Raising a lower bound with T1 and T2 operators, a few at a time: H₅⁻ as a trigonal bipyramid with edges of 1.80 Å

H₅⁻, as a trigonal bipyramid (apexes last) with edges of 1.80 Å. We keep all 6 electrons, in 5 localized RHF/6-31G orbitals. Filled in the mean field: 1 = σ(H1–H4), 2 = σ(H1–H5), 3 = s(H1) − s(H2) − s(H3). Empty: 4 = σ*(H2–H3), 5 = σ*(H4–H1–H5).

Let a_p and b_p remove an up and a down electron from orbital p, and E_pq = a_p†a_q + b_p†b_q. Then H = Σ h_pq E_pq + ½ Σ (pq|rs) (E_pq E_rs − δ_qr E_ps) is defined by these rounded integrals, with h_pq = h_qp and (pq|rs) = (qp|rs) = (rs|pq). Any others are set to zero. That can drop small repulsion integrals, apart from their mean field, which we add to h. With that and the rounding, this H is only a model of the active space. Energies are in millihartree.
h11 = −1601, h22 = −1601, h33 = −1588, h44 = −1544, h55 = −1426, h12 = −103, h13 = 103, h15 = 55, h23 = 103, h25 = 55, h35 = −4
(11|11) = 446, (11|22) = 259, (11|33) = 287, (11|44) = 281, (11|55) = 370, (22|22) = 446, (22|33) = 287, (22|44) = 281, (22|55) = 370, (33|33) = 400, (33|44) = 437, (33|55) = 300, (44|44) = 513, (44|55) = 295, (55|55) = 405
(12|12) = 33, (13|13) = 21, (14|14) = 8, (15|15) = 115, (23|23) = 21, (24|24) = 8, (25|25) = 115, (34|34) = 163, (35|35) = 31, (45|45) = 24
(11|12) = 8, (11|13) = −5, (11|15) = 72, (11|23) = 17, (11|25) = −74, (11|35) = −21, (22|12) = 8, (22|13) = 17, (22|15) = −74, (22|23) = −5, (22|25) = 72, (22|35) = −21, (33|12) = 15, (33|13) = −23, (33|15) = −19, (33|23) = −23, (33|25) = −19, (33|35) = 34, (44|12) = 8, (44|13) = −37, (44|15) = −12, (44|23) = −37, (44|25) = −12, (44|35) = 59, (55|12) = 12, (55|13) = 11, (55|15) = −6, (55|23) = 11, (55|25) = −6, (55|35) = −27
(12|13) = 16, (12|15) = −40, (12|23) = 16, (12|25) = −40, (12|35) = −15, (13|15) = −27, (13|23) = 13, (13|25) = −9, (13|35) = −20, (14|24) = 5, (14|34) = −29, (14|45) = −11, (15|23) = −9, (15|25) = −15, (15|35) = 17, (23|25) = −27, (23|35) = −20, (24|34) = −29, (24|45) = −11, (25|35) = 17, (34|45) = 60

E₀ is the lowest energy of this finite-basis H for 6 electrons with total spin 0. ⟨H⟩ is linear in the moments γ_pq = ⟨E_pq⟩ and Γ(pq|rs) = ⟨E_pq E_rs⟩ − δ_qr γ_ps, the spin-free one- and two-electron reduced density matrices (RDMs). As H is real, we can take the state to be real, with γ_pq = γ_qp and Γ(pq|rs) = Γ(rs|pq) = Γ(qp|sr). Minimizing ⟨H⟩ over all values of the moments that meet a chosen set of necessary conditions is a semidefinite program, and gives a lower bound (the variational 2-RDM method, or bootstrap).

Our operators are the excitations E_pq, the triplet excitations M_pq = √6 b_p†a_q, the singlet pairs S_pq = b_q a_p + b_p a_q, the triplet pairs T_pq = √6 a_q a_p, the hole pairs S† and T†, and c_p = √2 a_p and c†. The square roots only clear fractions. Averaging a state over all directions of its spin leaves γ and Γ unchanged, so we always do so, for trial states too. Then γ and Γ determine the averages of our operators' products, through ⟨a_p†a_q⟩ = γ_pq/2, ⟨a_p†b_r†b_s a_q⟩ = [2Γ(pq|rs) + Γ(ps|rq)]/6 and ⟨a_p†a_r†a_s a_q⟩ = [Γ(pq|rs) − Γ(ps|rq)]/6, and the same with a and b exchanged.

The N-representability conditions that we impose are:
- Sum rules, two for the number of electrons and one for the total spin: Σ γ_pp = 6, Σ_r Γ(pq|rr) = 5γ_pq and Σ_r Γ(pr|rq) = −γ_pq.
- The square O†O has ⟨O†O⟩ ≥ 0 for every real combination O of the operators in a chosen basis, so that their moment matrix ⟨A†B⟩ is positive semidefinite. It has a block for each type of operator, and the constant 1 counts as type E. Complete blocks give the P (S, T), Q (S†, T†) and G (E, M) conditions.

For a cubic operator O, the three-body terms cancel in the anticommutator {O†, O} = O†O + OO†, which we take as its square. So ⟨{O†, O}⟩ ≥ 0 is one more condition on the same moments (Erdahl). Cubic operators in the basis get blocks of their own, with entries ⟨{A†, B}⟩. The blocks Ec and Ma hold the products E_pq c_r (spin 1/2) and M_pq a_r (spin 3/2), and if complete they give the T2 condition. Sc and Ta hold S_pq c_r (spin 1/2) and T_pq a_r (spin 3/2), and give T1. Not all are independent, as S_pq c_r + S_qr c_p + S_rp c_q = 0.

This H is small enough to diagonalize, so we do that first. To make a trial state, we take the main kets of the exact lowest state, and optimize and round their amplitudes. This trial state, which we don't normalize, gives an upper bound. In its kets, pq creates the singlet pair a_p†b_q† + a_q†b_p†, and pp creates a_p†b_p†.
ψ = 200|11 22 33⟩ − 121|11 22 44⟩ − 39|11 33 55⟩ − 39|22 33 55⟩ + 25|11 22 35⟩ + 22|11 44 55⟩ + 22|22 44 55⟩ + 12|11 23 55⟩ + 12|13 22 55⟩ − 8|12 33 55⟩ − 7|11 22 55⟩ − 7|11 35 44⟩ + 7|12 44 55⟩ − 7|22 35 44⟩ + 4|11 23 44⟩ + 4|11 25 44⟩ + 4|13 22 44⟩ + 4|15 22 44⟩ − 3|13 44 55⟩ − 3|23 44 55⟩ + 2|12 35 44⟩
Its energy is U ≈ −5253.946, and its correlation energy, counted from its first ket, is 148. The orbitals hold 1.92, 1.92, 1.45, 0.53 and 0.19 electrons, each rounded separately. By the gap we mean U minus the lower bound, and by a gain or loss a rise or fall of the lower bound. We also use E₀ to judge our progress and decide when to stop.

We start with every linear and quadratic operator in the basis. The bound is then −5269.60.

At each step we look for single operators or small groups that would rule out the current minimizer, and shortlist them, mainly by cheap estimates that use ψ. We try each candidate by solving again, and keep the one that raises the bound most per operator. Those that we show or work through are picked afterwards: the winner, and a sample that favours large gains and violations. Choices are made before rounding, and ties or very near ties are broken arbitrarily. Gains, losses and computed bounds follow from the rounded gaps, so a very small gain or loss shows as zero. Moments, matrix entries, weights and other diagnostics are each rounded from unrounded values, so they can disagree in the last digits, or show as zero when small. Numbers are computed in floating point unless they are called proved. Proved bounds are rounded outwards, and the windows between them come from the printed numbers, as do percentages. By the minimizer we mean the optimal moments, taken near their analytic centre if they aren't unique.

In tables, O combines the new operators, and perhaps some already in the basis, so that its square has a negative average at the minimizer.

Steps 1 to 5, showing only what we keep:
step | gap | add | O | ⟨{O†, O}⟩ | in ψ | gain
1 | 15.65 | M33a5, M44a5, M53a5 | M53a5 + 0.5 M33a5 − 0.4 M44a5 | −0.27 | 0.015 | 2.90
2 | 12.75 | M43a5, M54a5 | M54a5 − 0.2 M43a5 | −0.12 | 0.003 | 1.44
3 | 11.31 | M12a4, M21a4 | M12a4 + M21a4 | −0.23 | 0.036 | 0.82
4 | 10.49 | M34a5 | M43a5 − 0.6 M34a5 | −0.067 | 0.17 | 0.51
5 | 9.98 | M33a4 | M43a5 − 0.8 M54a5 − 0.6 M33a4 − 0.5 M34a5 | −0.070 | 0.12 | 0.60

The dual solution is a certificate: it writes ⟨H⟩ as the bound plus nonnegative terms, such as weighted squares. A term's slack is its value in ψ, so the slacks add up to the gap and show where the bound, or ψ, falls short. In a tight certificate, an operator's square can therefore have a large weight only if the operator nearly annihilates ψ. A certificate's split into squares isn't unique, so squares that we quote in different places can come from different splits.

Step 6. The gap is 9.38. We try 39 candidates, and show 9.
Slack in each block or other part of the certificate, leaving out any that rounds to zero: E 4.0, M 0.5, S 1.7, S† 1.6, T† 0.5, Ma 1.1.
Terms with most slack, taking at most one from each block: the square of E44 + 0.83 E33 + 0.77 E35 − 1.87 + … with weight 30 has 2.0; the square of S55 + 0.21 S11 + 0.21 S22 + 0.2 S44 + … with weight 34 has 1.6.
add | O | ⟨{O†, O}⟩ | in ψ | gain
E33c3, E34c4, E44c3, E55c3 | E34c4 − 0.8 E44c3 + 0.6 E33c3 + 0.3 E55c3 | −0.14 | 0.15 | 0.47
M31a4 | M12a4 + M21a4 + 0.3 M33a4 − 0.3 M54a5 − 0.06 M31a4 | −0.0043 | 0.022 | 0.03
M41a5 | M54a5 − 0.8 M41a5 − 0.2 M43a5 | −0.079 | 0.18 | 0.31
M42a5 | M54a5 − 0.8 M42a5 − 0.2 M43a5 | −0.079 | 0.18 | 0.31
M43a4 | M53a5 + 0.9 M33a5 − 0.8 M44a5 − 0.4 M43a4 | −0.047 | 0.036 | 0.34
M51a4 | M43a5 − 0.57 M34a5 − 0.5 M33a4 − 0.14 M51a4 | −0.0063 | 0.14 | 0.06
M52a4 | M43a5 − 0.57 M34a5 − 0.5 M33a4 − 0.14 M52a4 | −0.0063 | 0.14 | 0.06
M53a4 | M43a5 − 0.8 M33a4 + 0.8 M53a4 − 0.5 M34a5 | −0.076 | 0.14 | 0.40
S34c1, S34c2, S45c1, S45c2 | S34c1 − S34c2 + 0.8 S45c1 − 0.8 S45c2 | −0.29 | 0.022 | 2.02
We keep S34c1, S34c2, S45c1 and S45c2. The new certificate has S45c1 in the square of S34c1 − S34c2 + 0.76 S45c1 − 0.76 S45c2, with weight 11, and its cross terms with S45c1 supply 34 of the coefficient 120 of Γ(34|45) in ⟨H⟩.

Step 7. The gap is 7.36. We try 50 candidates, and show 4.
Gains from some candidates: M41a5 → 0.21; M42a5 → 0.21; S14c5 → 0.25; S25c4 → 0.25.
A larger group can help where its members can't. So when progress is slow, we may also add many of a block's operators at once, and repeatedly drop those that the certificate needs least. Of the groups along the way that are small enough for one step (never over 14) and keep over 15% of the gain that the pruning starts with, we take the one that gains most per operator. Blocks that are hardly violated or lack fewer than four operators are left out. A dash means that the operators added gain too little to be worth pruning, or that pruning left no such group. In block Ec the pruning starts from only 64 of the missing operators.
block | lowest eigenvalue if complete | missing operators | gain from all | group left by pruning | its gain | per operator
Ec | −0.20 | 125 | 6.65 | E33c3, E34c4, E44c3, E53c3, E53c5, E54c4, E55c3 | 0.98 | 0.14
Ma | −0.23 | 41 | 3.15 | M32a4, M41a5, M42a5 | 0.62 | 0.21
Sc | −0.28 | 46 | 4.79 | S11c2, S22c1, S23c1, S25c1, S33c1, S33c2, S35c1, S35c2, S44c1, S44c2, S44c3, S55c1, S55c2 | 2.63 | 0.20
We keep S14c5, which takes three electrons from σ(H1–H4), σ*(H2–H3) and σ*(H4–H1–H5).

Step 8. The gap is 7.11. We try 39 candidates.
As a check, we then solve for each operator not yet in block Sc, with these gains: S11c2 → 0.00; S11c3 → 0.00; S11c4 → 0.14; S11c5 → 0.00; S12c3 → 0.00; S12c4 → 0.00; S12c5 → 0.00; S13c2 → 0.00; S13c4 → 0.05; S13c5 → 0.00; S14c2 → 0.04; S14c3 → 0.05; S15c2 → 0.00; S15c3 → 0.00; S15c4 → 0.00; S22c1 → 0.00; S22c3 → 0.00; S22c4 → 0.05; S22c5 → 0.00; S23c1 → 0.00; S23c4 → 0.29; S23c5 → 0.00; S24c1 → 0.03; S24c3 → 0.29; S24c5 → 0.32; S25c1 → 0.00; S25c3 → 0.00; S25c4 → 0.32; S33c1 → 0.00; S33c2 → 0.00; S33c4 → 0.06; S33c5 → 0.00; S34c5 → 0.03; S35c1 → 0.00; S35c2 → 0.00; S35c4 → 0.00; S44c1 → 0.00; S44c2 → 0.00; S44c3 → 0.01; S44c5 → 0.00; S45c3 → 0.01; S55c1 → 0.00; S55c2 → 0.00; S55c3 → 0.00; S55c4 → 0.01.
The best of these is also the best of our candidates. We keep S24c5, which takes three electrons from σ(H1–H5), σ*(H2–H3) and σ*(H4–H1–H5).

Step 9. The gap is 6.79. We try 47 candidates, and show 6.
Terms with most slack: the square of S55 + 0.2 S11 + 0.2 S22 + 0.2 S44 + … with weight 42 has 1.7; the square of E15 − E25 + 0.64 E12 + 1.67 + … with weight 18 has 1.1.
Gains from some candidates: E33c3, E34c4 and E44c3 → 0.15; M23a4 → 0.12; M41a5 → 0.16; M42a5 → 0.16; S22c4 → 0.13; S23c4 → 0.09.
We again add many operators at once and prune them. In block Ec the pruning starts from only 64 of the missing operators.
block | lowest eigenvalue if complete | missing operators | gain from all | group left by pruning | its gain | per operator
Ec | −0.18 | 125 | 6.08 | E33c3, E34c4, E44c3, E53c3, E53c5, E54c4, E55c3 | 0.68 | 0.10
Ma | −0.17 | 41 | 2.64 | M31a4, M32a4, M41a3, M41a5, M42a3, M42a5, M53a4 | 1.16 | 0.17
Sc | −0.23 | 44 | 4.22 | S22c1, S23c1, S25c1, S33c1, S33c5, S35c1, S35c2, S44c1, S44c3, S55c1 | 1.84 | 0.18
We keep S22c1, S23c1, S25c1, S33c1, S33c5, S35c1, S35c2, S44c1, S44c3 and S55c1.

Step 10. The gap is 4.95. We try 52 candidates, and show 7.
Gains from some candidates: M13a4 → 0.12; M23a4 → 0.03; M53a4 → 0.03; S11c3 and S55c3 → 0.23; S33c2 → 0.20; S44c2 → 0.12; S55c3 → 0.05.
We again add many operators at once and prune them. In block Ec the pruning starts from only 64 of the missing operators.
block | lowest eigenvalue if complete | missing operators | gain from all | group left by pruning | its gain | per operator
Ec | −0.087 | 125 | 4.24 | – | – | –
Ma | −0.083 | 41 | 1.44 | M13a5, M23a5, M31a3, M31a5, M32a3, M32a5, M41a5 | 0.61 | 0.087
Sc | −0.12 | 34 | 2.38 | S11c2, S11c3, S33c2, S44c2, S55c2 | 0.90 | 0.18
We keep S33c2.

Step 11. The gap is 4.75. We try 51 candidates, and show 6.
Terms with most slack: the square of S55 + 0.29 S44 + 0.23 S25 + 0.22 S33 + … with weight 38 has 1.3; the square of S35c1 + 0.64 S25c1 − 0.55 S55c1 + 0.51 S44c1 + … with weight 13 has 0.7; the square of E15 − 0.64 E25 + 0.36 E12 + 0.51 + … with weight 28 has 0.7.
Gains from some candidates: M13a4 → 0.11; M52a4 → 0.03; S13c5 → 0.04; S24c1 → 0.11; S44c2 → 0.15; S55c3 → 0.05.
We again add many operators at once and prune them. In block Ec the pruning starts from only 64 of the missing operators.
block | lowest eigenvalue if complete | missing operators | gain from all | group left by pruning | its gain | per operator
Ec | −0.088 | 125 | 4.04 | – | – | –
Ma | −0.068 | 41 | 1.29 | M13a4, M13a5, M23a5, M31a3, M31a5, M32a3, M32a5 | 0.67 | 0.10
Sc | −0.11 | 33 | 2.18 | S11c2, S11c3, S44c2, S55c2 | 0.70 | 0.18
We keep S11c2, S11c3, S44c2 and S55c2.

Step 12. The gap is 4.05. We try 50 candidates, and show 6.
The minimizer has Γ(44|55) = 0.16 (0.08 in ψ) and Γ(55|55) = 0.173 (0.160 in ψ). For A = M54a5, B = M13a4 and C = M43a5,
⟨{A†, A}⟩ = 3γ55 − Γ(44|55) − 2Γ(45|54) − 3Γ(55|55) = 0.0620
⟨{A†, B}⟩ = Γ(13|55) + 2Γ(15|53) = −0.015, ⟨{B†, B}⟩ = 3γ11 − 2Γ(11|33) − 2Γ(11|44) − Γ(13|31) − Γ(14|41) + Γ(33|44) − Γ(34|43) = 0.14
⟨{A†, C}⟩ = −3Γ(34|54) = 0.318, ⟨{B†, C}⟩ = −3Γ(14|54) = 0.039, ⟨{C†, C}⟩ = 3γ44 − 2Γ(33|44) + Γ(33|55) − Γ(34|43) − Γ(35|53) − 2Γ(44|55) − Γ(45|54) = 1.63
So O = A + 0.2B − 0.2C has ⟨{O†, O}⟩ = −0.0035, against 0.0058 in ψ.
Adding M13a4 gains 0.04.
Other candidates:
add | O | ⟨{O†, O}⟩ | in ψ | gain
S11c5, S13c2, S22c5 | S55c2 − 0.4 S22c5 + 0.3 S11c5 + 0.2 S11c2 + 0.2 S13c2 − 0.2 S55c1 | −0.032 | 0.045 | 0.58
S12c3 | S55c2 − 0.4 S35c2 + 0.22 S11c2 − 0.16 S12c3 − 0.16 S23c1 + 0.1 S33c2 | −0.0082 | 0.050 | 0.16
S13c2 | S55c2 − 0.3 S35c2 + 0.2 S11c2 + 0.16 S13c2 + 0.08 S33c2 + 0.04 S22c1 | −0.020 | 0.030 | 0.16
S13c2, S22c3, S55c3 | S55c2 + 0.2 S11c2 + 0.14 S13c2 − 0.07 S22c3 − 0.07 S55c3 + 0.05 S22c1 | −0.011 | 0.029 | 0.45
S55c3 | S44c3 + 0.33 S44c1 − 0.2 S33c5 + 0.18 S33c1 − 0.13 S55c3 − 0.06 S11c3 | −0.0051 | 0.080 | 0.10
We keep S11c5, S13c2 and S22c5.

Step 13. The gap is 3.47. We try 45 candidates, and show 5.
The minimizer has Γ(44|55) = 0.16 (0.08 in ψ) and Γ(45|54) = −0.022 (−0.041 in ψ; coefficient 24 in ⟨H⟩). For A = M54a5, B = M43a5, C = M33a4 and D = M51a4,
⟨{A†, A}⟩ = 3γ55 − Γ(44|55) − 2Γ(45|54) − 3Γ(55|55) = 0.0631
⟨{A†, B}⟩ = −3Γ(34|54) = 0.3146, ⟨{B†, B}⟩ = 3γ44 − 2Γ(33|44) + Γ(33|55) − Γ(34|43) − Γ(35|53) − 2Γ(44|55) − Γ(45|54) = 1.588
⟨{A†, C}⟩ = Γ(33|55) + 2Γ(35|53) = 0.071, ⟨{B†, C}⟩ = −3Γ(34|54) = 0.315, ⟨{C†, C}⟩ = 3γ33 − 3Γ(33|33) − Γ(33|44) − 2Γ(34|43) = 0.15
⟨{A†, D}⟩ = Γ(14|45) − Γ(15|44) + 3Γ(15|55) = 0.059, ⟨{B†, D}⟩ = 0, ⟨{C†, D}⟩ = −2Γ(13|35) − Γ(15|33) = −0.06, ⟨{D†, D}⟩ = 3γ55 + Γ(11|44) − 2Γ(11|55) − Γ(14|41) − Γ(15|51) − 2Γ(44|55) − Γ(45|54) = 1.54
So O = A − 0.17B − 0.1C − 0.04D has ⟨{O†, O}⟩ = −0.0027, against 0.0046 in ψ.
Adding M51a4 gains 0.02.
Other candidates:
add | O | ⟨{O†, O}⟩ | in ψ | gain
M41a5 | M54a5 − 0.18 M43a5 − 0.1 M33a4 − 0.1 M41a5 | −0.0017 | 0.0074 | 0.02
M42a5 | M54a5 − 0.18 M43a5 − 0.1 M33a4 − 0.1 M42a5 | −0.0020 | 0.0074 | 0.02
S12c5 | (no short one found with round coefficients and a sizeable violation) | – | – | 0.20
S24c3 | S34c2 − 0.95 S34c1 − 0.94 S45c1 + 0.7 S45c2 − 0.3 S14c5 + 0.18 S24c3 | −0.00072 | 0.022 | 0.03
We keep S12c5, which takes three electrons from σ(H1–H4), σ(H1–H5) and σ*(H4–H1–H5).

Step 14. The gap is 3.27. We try 56 candidates, and show 4.
Terms with most slack: the square of E25 − 0.99 E15 + 0.31 E22 − 0.91 + … with weight 44 has 0.7; the square of S25c1 − 0.97 S35c2 + 0.96 S35c1 + 0.59 S55c2 + … with weight 8.4 has 0.5; the square of S55 + 0.43 S44 + 0.28 S33 + 0.19 S11 + … with weight 11 has 0.37.
Gains from some candidates: M13a5, M31a3 and M32a3 → 0.14; M31a4, M41a3 and M42a3 → 0.01; S22c3 and S55c3 → 0.22; S55c3 → 0.08.
We again add many operators at once and prune them. In block Ec the pruning starts from only 64 of the missing operators.
block | lowest eigenvalue if complete | missing operators | gain from all | group left by pruning | its gain | per operator
Ec | −0.043 | 125 | 2.59 | – | – | –
Ma | −0.053 | 41 | 0.93 | M13a5, M23a5, M31a3, M31a5, M32a3, M32a5 | 0.72 | 0.12
Sc | −0.036 | 25 | 0.70 | S22c3, S55c3 | 0.22 | 0.11
We keep M13a5, M23a5, M31a3, M31a5, M32a3 and M32a5.

Step 15. The gap is 2.545. We try 51 candidates, and show 5.
Slack by part: E 0.41, M 0.16, S 0.01, S† 0.70, Ma 0.20, Sc 1.07.
add | O | ⟨{O†, O}⟩ | in ψ | gain
M51a4 | M54a5 − 0.2 M43a5 − 0.03 M51a4 | −0.00073 | 0.0036 | 0.010
S11c4 | S34c1 + 0.94 S45c1 − 0.9 S34c2 − 0.8 S45c2 + 0.2 S14c5 − 0.04 S11c4 | −0.0021 | 0.022 | 0.018
S22c3, S55c3 | (no short one found with round coefficients and a sizeable violation) | – | – | 0.200
S22c4 | S34c1 − S34c2 + 0.9 S45c1 − 0.83 S45c2 + 0.1 S14c5 + 0.03 S22c4 | −0.0015 | 0.022 | 0.016
S24c1 | S34c1 − 0.9 S34c2 + 0.8 S45c1 − 0.8 S45c2 + 0.1 S24c1 | −0.0052 | 0.014 | 0.035
We keep S22c3 and S55c3.

Step 16. The gap is 2.345. We try 46 candidates, and show 4.
Terms with most slack: the square of S25c1 + 0.89 S35c1 − 0.89 S35c2 + 0.5 S12c5 + … with weight 11 has 0.5; the square of S11† + S22† − 0.77 S15† − 0.77 S25† + … with weight 21 has 0.29; the square of E15 − E25 + 0.25 E51 + 0.61 + … with weight 29 has 0.28.
The minimizer has Γ(44|55) = 0.14 (0.08 in ψ). For A = M54a5, B = M43a5 and C = M52a4,
⟨{A†, A}⟩ = 3γ55 − Γ(44|55) − 2Γ(45|54) − 3Γ(55|55) = 0.06315
⟨{A†, B}⟩ = −3Γ(34|54) = 0.3198, ⟨{B†, B}⟩ = 3γ44 − 2Γ(33|44) + Γ(33|55) − Γ(34|43) − Γ(35|53) − 2Γ(44|55) − Γ(45|54) = 1.630
⟨{A†, C}⟩ = Γ(24|45) − Γ(25|44) + 3Γ(25|55) = 0.036, ⟨{B†, C}⟩ = 0, ⟨{C†, C}⟩ = 3γ55 + Γ(22|44) − 2Γ(22|55) − Γ(24|42) − Γ(25|52) − 2Γ(44|55) − Γ(45|54) = 1.55
So O = A − 0.2B − 0.02C has ⟨{O†, O}⟩ = −0.00039, against 0.0033 in ψ.
Adding M52a4 gains 0.010.
Other candidates:
add | O | ⟨{O†, O}⟩ | in ψ | gain
M23a4 | M54a5 − 0.21 M43a5 + 0.1 M33a4 + 0.06 M23a4 | −0.00033 | 0.0040 | 0.007
M24a5 | M54a5 − 0.21 M43a5 + 0.07 M33a4 + 0.01 M24a5 | −0.00025 | 0.0037 | 0.003
S44c5 | (no short one found with round coefficients and a sizeable violation) | – | – | 0.084
We keep S44c5, which takes three electrons from σ*(H2–H3) and σ*(H4–H1–H5). To see why S33c5 and S44c5 go together, note that (S33c5)†|11 22 44⟩ = (S44c5)†|11 22 33⟩. These kets have amplitudes −121 and 200 in ψ, so they cancel in the adjoint of S33c5 + 0.6 S44c5. Its square averages to 0.22 in ψ, against 2.3 for S33c5 alone.

Step 17. The gap is 2.261. We try 49 candidates, and show 5.
The minimizer has Γ(44|55) = 0.13 (0.08 in ψ) and Γ(45|54) = −0.032 (−0.041 in ψ; coefficient 24 in ⟨H⟩). For A = M54a5, B = M43a5 and C = M52a4,
⟨{A†, A}⟩ = 3γ55 − Γ(44|55) − 2Γ(45|54) − 3Γ(55|55) = 0.0641
⟨{A†, B}⟩ = −3Γ(34|54) = 0.3251, ⟨{B†, B}⟩ = 3γ44 − 2Γ(33|44) + Γ(33|55) − Γ(34|43) − Γ(35|53) − 2Γ(44|55) − Γ(45|54) = 1.655
⟨{A†, C}⟩ = Γ(24|45) − Γ(25|44) + 3Γ(25|55) = 0.042, ⟨{B†, C}⟩ = 0, ⟨{C†, C}⟩ = 3γ55 + Γ(22|44) − 2Γ(22|55) − Γ(24|42) − Γ(25|52) − 2Γ(44|55) − Γ(45|54) = 1.57
So O = A − 0.2B − 0.03C has ⟨{O†, O}⟩ = −0.00085, against 0.0036 in ψ.
Adding M52a4 gains 0.017.
Other candidates:
add | O | ⟨{O†, O}⟩ | in ψ | gain
M51a4 | M54a5 − 0.2 M43a5 − 0.03 M51a4 | −0.00085 | 0.0036 | 0.017
M53a4 | M12a4 + M21a4 + M33a4 − 0.4 M53a4 − 0.2 M43a5 | −0.0083 | 0.0092 | 0.009
S13c5 | (no short one found with round coefficients and a sizeable violation) | – | – | 0.053
S22c4 | S34c1 − S34c2 − S45c2 + 0.9 S45c1 − 0.1 S24c5 + 0.03 S22c4 | −0.0012 | 0.026 | 0.012
We keep S13c5.

Steps 18 and 19, showing only what we keep:
step | gap | add | O | ⟨{O†, O}⟩ | in ψ | gain
18 | 2.208 | M12a3, M21a3 | (no short one found with round coefficients and a sizeable violation) | – | – | 0.113
19 | 2.095 | S23c5 | (no short one found with round coefficients and a sizeable violation) | – | – | 0.065

At steps 3 and 17 we also tried adding many operators at once and pruning them, but got no better small group. With 47 operators added, the bound is −5255.976 and the gap is 2.030. We stop here, after trying two more steps and undoing them, because they gain little per operator. The first one's best candidate, S14c2, would gain only 0.024. Adding many operators at once and pruning them gives no better small group.

Gains from completing one block: Ec → 1.476; Ma → 0.211; Sc → 0.069; Ta → 0.000.
Completing every cubic block would leave a gap of 0.502.

Call an orbital full if it holds over 1.5 electrons in ψ, empty if under 0.5, and otherwise half-full. This is what the bound loses when a whole class of operators is taken out of the basis, leaving aside the constant and any linear operators:
block | takes electrons from | puts them into | operators | loss
Ma | full, half-full | full | 4 | 0.370
Ma | empty, half-full | full | 2 | 0.796
Ma | full, half-full | half-full | 2 | 0.815
Ma | empty, full | half-full | 2 | 0.286
Ma | half-full, half-full | half-full | 1 | 0.158
Ma | empty, half-full | half-full | 4 | 0.99
Ma | empty, half-full | empty | 2 | 0.627
Sc | full, full, full | – | 2 | 2.29
Sc | full, full, half-full | – | 4 | 1.71
Sc | empty, full, full | – | 4 | 1.06
Sc | empty, full, half-full | – | 8 | 2.95
Sc | full, half-full, half-full | – | 6 | 3.45
Sc | empty, half-full, half-full | – | 2 | 0.420
Sc | half-full, half-full, half-full | – | 1 | 0.346
Sc | empty, empty, full | – | 2 | 2.41
Sc | empty, empty, half-full | – | 1 | 0.219

A cheaper search takes the candidate with the highest score per operator at each step, without trying the others. Let −v be the lowest eigenvalue that the candidate's block would have at the minimizer, and s the average in ψ of that eigenvector's square. To offset the factors √6, we divide the violations in blocks Ma and Ta by 1.5 before comparing them. From the same start, each score picks up to 13 operators, and stops sooner if it finds no candidate that fits. These are its picks, and the gap after each:
By the violation v: S44c3 → 15.18; S15c3 → 14.92; S25c3 → 14.25; S33c5 → 13.59; S33c1 and S44c1 → 13.18; S34c2 and S45c2 → 11.81; S35c1 → 10.06; S25c1 → 9.31; S44c5 → 8.95; S55c3 → 8.52; S45c3 → 8.17.
By the relative violation v/(v + s): M54a5 → 14.93; M43a5 → 13.90; M53a4 → 13.33; M44a5 and M53a5 → 12.62; M33a5 → 11.26; M51a5 → 11.08; M52a5 → 10.77; M43a4 → 10.21; M33a4 → 10.07; M34a5 → 9.64; M12a4 and M21a4 → 8.25.
By their product v²/(v + s): S44c3 → 15.18; S34c1, S34c2, S45c1 and S45c2 → 11.94; S33c5 → 10.91; M43a5 and M54a5 → 8.83; M12a4 and M21a4 → 8.06; S33c1, S35c1 and S44c1 → 7.09.
The search above left 7.36 after 13 operators.

The sum-of-squares certificate for the conditions that we chose, rounded to rational numbers and verified in exact arithmetic, proves E₀ ≥ −5255.976. These are some of its main squares:
weight | operator | slack
53 | S33† − 0.59 S13† − 0.59 S23† + 0.59 S44† + … | 0.06
34 | M54a5 − 0.33 M12a4 − 0.33 M21a4 − 0.25 M33a4 + … | 0.06
14 | S55c2 + 0.36 S25c1 − 0.34 S35c2 + 0.33 S55c1 + … | 0.29
12 | S55c1 − 0.54 S25c1 − 0.49 S35c1 + 0.44 S35c2 + … | 0.20
7.2 | S25c1 + 0.68 S35c1 − 0.68 S35c2 + 0.5 S12c5 + … | 0.13
3.6 | S44c3 − 0.52 S44c1 − 0.52 S44c2 − 0.31 S33c1 + … | 0.05
Note that S33†|11 22 44⟩ = S44†|11 22 33⟩. These kets have amplitudes −121 and 200 in ψ, so they cancel in S33† + 0.6 S44†. Its square averages to 0.053 in ψ, against 1.0 for S33† alone.
Note that S44c1|11 22 44⟩ = S33c1|11 22 33⟩. These kets have amplitudes −121 and 200 in ψ, so they cancel in S44c1 + 0.6 S33c1. Its square averages to 0.14 in ψ, against 2.2 for S44c1 alone.

With the trial state, we have proved −5255.976 ≤ E₀ ≤ −5253.946, a window of 2.030, or 1.4% of ψ's correlation energy. Our earlier diagonalization gave E₀ ≈ −5254.290, so the lower bound is off by 1.686 and the upper by 0.344.